A relativistic kinetic energy with a quadratic-plus-quartic potential in three dimensions

(a) A particle in three dimensions has H = √(p² + M²) + V with M = 2 and V = r⁴ + r²/2 (ħ = c = 1). Enclose its lowest energy E₀ with angular momentum ℓ = 3.
(b) As in (a), with V = r⁴ + 4r².
(c) As in (a), with V = r⁴ + 9r².

Bounds are rounded outwards (lower ones down, upper ones up), and Kato's constant is rounded down. Gaps and percentages come from the rounded numbers as printed.

(a) Writing ψ = r³Yf(r), with Y a spherical harmonic, makes f a radial function in 9 dimensions, on which |p| acts as it does there. As e^(−t|p|) preserves positivity, Barta's |p| ≥ (|p|φ)/φ holds for φ > 0. On the Poisson kernel b(b² + r²)^(−5), and on its integral over b, |p| acts as −∂/∂b. By Cauchy–Schwarz, √(p² + M²) ≥ k|p| + M√(1 − k²) for 0 ≤ k ≤ 1.

Kato's inequality has the constant 9π/8 > 7/2 here, so |p| ≥ (7/2)/r. With k = 12/13 and U = V + (12/13)((7/2)/r),
  r(U − 23/5) = r⁵ + r³/2 − 23r/5 + 42/13 = r(r − 7/8)²(r² + 7r/4 + 179/64) + (455/128)(r − 19/20)² + 257r/20480 + 3017/133120 ≥ 0
so E₀ ≥ 23/5 + 10/13 = 349/65 > 5.36.

φ = (1 + r²)^(−4) gives |p| ≥ 8/(1 + r²). With k = 12/13 and U = V + (12/13)(8/(1 + r²)),
  (r² + 1)(U − 41/8) = r⁶ + 3r⁴/2 − 37r²/8 + 235/104 = r²(r² − 3/4)² + 3(r² − 83/96)² + 683/39936 ≥ 0
so E₀ ≥ 41/8 + 10/13 = 613/104 > 5.89.

φ = (1 + r²)^(−5) gives |p| ≥ (9 − r²)/(1 + r²). With k = 12/13 and U = V + (12/13)((9 − r²)/(1 + r²)),
  (r² + 1)(U − 31/6) = r⁶ + 3r⁴/2 − 218r²/39 + 245/78 = (r² − 1)²(r² + 209/78) + (32/39)(r² − 3/4)² ≥ 0
so E₀ ≥ 31/6 + 10/13 = 463/78 > 5.93.

Upper bound. The state f = e^(−a²r²/2) has ⟨H⟩ ≤ √(9a²/2 + 4) + 99/(4a⁴) + 9/(4a²), by concavity of the root. That is least near a = 2.29, and a = 7/3 gives E₀ ≤ √114/2 + 8019/9604 + 81/196 < 6.59.

So 5.93 ≤ E₀ ≤ 6.59, a gap of 15% of the height above M + min V (4.48). Numerically (uncertified) E₀ ≈ 6.476. On the same scale the lower bounds 5.36, 5.89 and 5.93 miss it by 25%, 13% and 12%, and the upper by 2.5%.

(b) Kato's inequality has the constant 9π/8 > 7/2 here, so |p| ≥ (7/2)/r. With k = 12/13 and U = V + (12/13)((7/2)/r),
  r(U − 27/4) = r⁵ + 4r³ − 27r/4 + 42/13 = r(r − 2/3)²(r² + 4r/3 + 16/3) + (176/27)(r − 7/10)² + r/180 + 322/8775 ≥ 0
so E₀ ≥ 27/4 + 10/13 = 391/52 > 7.51.

φ = (4/9 + r²)^(−4) gives |p| ≥ (16/3)/(4/9 + r²). With k = 12/13 and U = V + (12/13)((16/3)/(4/9 + r²)),
  (9r² + 4)(U − 37/5) = 9r⁶ + 40r⁴ − 253r²/5 + 956/65 = 9r²(r² − 2/3)² + 52(r² − 21/40)² + 1951/5200 ≥ 0
so E₀ ≥ 37/5 + 10/13 = 531/65 > 8.16.

φ = (16/25 + r²)^(−5) gives |p| ≥ (36/5 − 5r²/4)/(16/25 + r²). With k = 24/25 and U = V + (24/25)((36/5 − 5r²/4)/(16/25 + r²)),
  (25r² + 16)(U − 31/4) = 25r⁶ + 116r⁴ − 639r²/4 + 244/5 = 25r²(r² − 3/5)² + 146(r² − 675/1168)² + 1811/46720 ≥ 0
so E₀ ≥ 31/4 + 14/25 = 831/100 = 8.31.

Upper bound. The state f = e^(−a²r²/2) has ⟨H⟩ ≤ √(9a²/2 + 4) + 99/(4a⁴) + 18/a², by concavity of the root. That is least near a = 2.88, and a = 3 gives E₀ ≤ √178/2 + 11/36 + 2 = 83/36 + √178/2 < 8.98.

So 8.31 ≤ E₀ ≤ 8.98, a gap of 9.8% of the height above M + min V (6.82). Numerically (uncertified) E₀ ≈ 8.815. On the same scale the lower bounds 7.51, 8.16 and 8.31 miss it by 19%, 9.6% and 7.4%, and the upper by 2.4%.

(c) Kato's inequality has the constant 9π/8 > 7/2 here, so |p| ≥ (7/2)/r. With k = 24/25 and U = V + (24/25)((7/2)/r),
  r(U − 44/5) = r⁵ + 9r³ − 44r/5 + 84/25 = r(r − 1/2)²(r² + r + 39/4) + (19/2)(r − 899/1520)² + 8951/243200 ≥ 0
so E₀ ≥ 44/5 + 14/25 = 234/25 = 9.36.

φ = (9/25 + r²)^(−4) gives |p| ≥ (24/5)/(9/25 + r²). With k = 24/25 and U = V + (24/25)((24/5)/(9/25 + r²)),
  (25r² + 9)(U − 146/15) = 25r⁶ + 234r⁴ − 487r²/3 + 138/5 = (r² − 1/3)²(25r² + 1242/5) + 34r⁴/15 + 22r²/45 ≥ 0
so E₀ ≥ 146/15 + 14/25 = 772/75 > 10.29.

φ = (9/16 + r²)^(−5) gives |p| ≥ (27/4 − 4r²/3)/(9/16 + r²). With k = 24/25 and U = V + (24/25)((27/4 − 4r²/3)/(9/16 + r²)),
  (16r² + 9)(U − 1971/200) = 16r⁶ + 153r⁴ − 2429r²/25 + 2997/200 = (r² − 3/10)²(16r² + 467/3) + (104/15)(r² − 3/8)² ≥ 0
so E₀ ≥ 1971/200 + 14/25 = 2083/200 > 10.41.

Upper bound. The state f = e^(−a²r²/2) has ⟨H⟩ ≤ √(9a²/2 + 4) + 99/(4a⁴) + 81/(2a²), by concavity of the root. That is least near a = 3.52, and a = 7/2 gives E₀ ≤ √946/4 + 396/2401 + 162/49 < 11.17.

So 10.41 ≤ E₀ ≤ 11.17, a gap of 8.5% of the height above M + min V (8.97). Numerically (uncertified) E₀ ≈ 10.971. On the same scale the lower bounds 9.36, 10.29 and 10.41 miss it by 18%, 7.6% and 6.3%, and the upper by 2.2%.